Ground state of a quantum tree with four Dirichlet ends

The wires are AB, CD, CF, DE, DG, AO, AO, BO of length 1; BC, GH, GO of length 2. On each, the Hamiltonian is −d²/dx². At an end marked O, ψ = 0. At the vertices A to H, ψ is continuous and its outgoing slopes add up to zero. Bound the lowest level λ₁.

Bounds are rounded outwards (lower ones down, upper ones up), and the tabulated energies are rounded up. Gaps come from the printed bounds.

The total length is 14, and cutting CF, DE or GH would isolate a part from O, so rearrangement onto an interval with one free end gives λ₁ ≥ π²/784 ≥ 0.0125.

The torsion function w solves −w″ = 1. Its vertex values, named after the vertices, obey Σ(own − neighbour's)/ℓ = Σℓ/2, summed over a vertex's wires, of lengths ℓ:

6A − 2B = 3
−2A + 5B − C = 4
−B + 5C − 2D − 2F = 4
−2C + 6D − 2E − 2G = 3
−2D + 2E = 1
−2C + 2F = 1
−2D + 4G − H = 5
−G + H = 2

So (A, B, C, D, E, F, G, H) = (109, 228, 658, 708, 741, 691, 626, 758)/66.

wire | ℓ | w, with x from the first end | maximum | ∫w | ∫w²
AB | 1 | 109/66 + 76x/33 − x²/2 | 38/11 at B | 29/11 | 7.22
BC | 2 | 38/11 + 281x/66 − x²/2 | 329/33 at C | 155/11 | 106.40
CD | 1 | 329/33 + 83x/66 − x²/2 | 118/11 at D | 459/44 | 108.87
CF | 1 | 329/33 + x − x²/2 | 10.47 at F | 340/33 | 106.17
DE | 1 | 118/11 + x − x²/2 | 247/22 at E | 365/33 | 122.36
DG | 1 | 118/11 − 49x/66 − x²/2 | 118/11 at D | 10.19 | 103.95
GH | 2 | 313/33 + 2x − x²/2 | 379/33 at H | 238/11 | 234.78
AO | 1 | 109/66 − 38x/33 − x²/2 | 1.652 at A | 10/11 | 1.06
AO | 1 | 109/66 − 38x/33 − x²/2 | 1.652 at A | 10/11 | 1.06
BO | 1 | 38/11 − 65x/22 − x²/2 | 38/11 at B | 1.81 | 4.27
GO | 2 | 313/33 − 247x/66 − x²/2 | 313/33 at G | 335/33 | 66.56

For a positive function, the least value of −w″/w is a lower bound (Barta), so λ₁ ≥ 1/max w ≥ 0.08707. As a trial state, w gives λ₁ ≤ ∫w/∫w² ≈ 94.13/862.7, at most 0.1092.

A bound on λ₂ comes from the trace of the Green function. Between vertices it is the inverse R of the conductance matrix, and 33R has the lower triangle

A: 13
B: 6 18
C: 4 12 52
D: 3 9 39 54
E: 3 9 39 54 87
F: 4 12 52 39 39 85
G: 2 6 26 36 36 26 46
H: 2 6 26 36 36 26 46 112

Setting ψ = 0 at all vertices lowers no level, and reduces Σ1/λₙ by T = Σℓ(Rᵤᵤ + Rᵤᵥ + Rᵥᵥ)/3 = (37 + 164 + 145 + 189 + 195 + 136 + 408 + 13 + 13 + 18 + 92)/99 = 470/33. It leaves the lowest levels π²/4 and π²/4. So 1/λ₁ ≤ T + 4/π², or λ₁ ≥ 0.06827, and 1/λ₂ ≤ T + 8/π² − 1/0.1092, or λ₂ ≥ 0.169.

The energy of w is 94.13/862.7 ≈ 0.10911, and its variance is 14/862.7 − 0.10911² ≈ 0.00432. Temple's bound is 0.10911 − 0.00432/(0.169 − 0.10911), so λ₁ ≥ 0.0369, no better than Barta's 0.08707. Each further step solves −v″ = w and replaces w by v. The table gives its energy and variance, and Temple's bound both with λ₂ ≥ 0.169 and with λ₂ ≥ 0.378, which an exact count of levels proves.

step | upper | variance | lower, with 0.169 | with 0.378 | smaller gap/upper | time so far
1 | 0.10911 | 0.00432 | 0.0369 | 0.0930 | 15% | <1 ms
2 | 0.106314 | 2.9×10⁻⁵ | 0.10585 | 0.10620 | 0.11% | 2 ms
3 | 0.10626411 | 8.8×10⁻⁷ | 0.1062500 | 0.1062608 | 0.0031% | 3 ms
4 | 0.10626153 | 5.8×10⁻⁸ | 0.10626060 | 0.10626131 | 0.00021% | 5 ms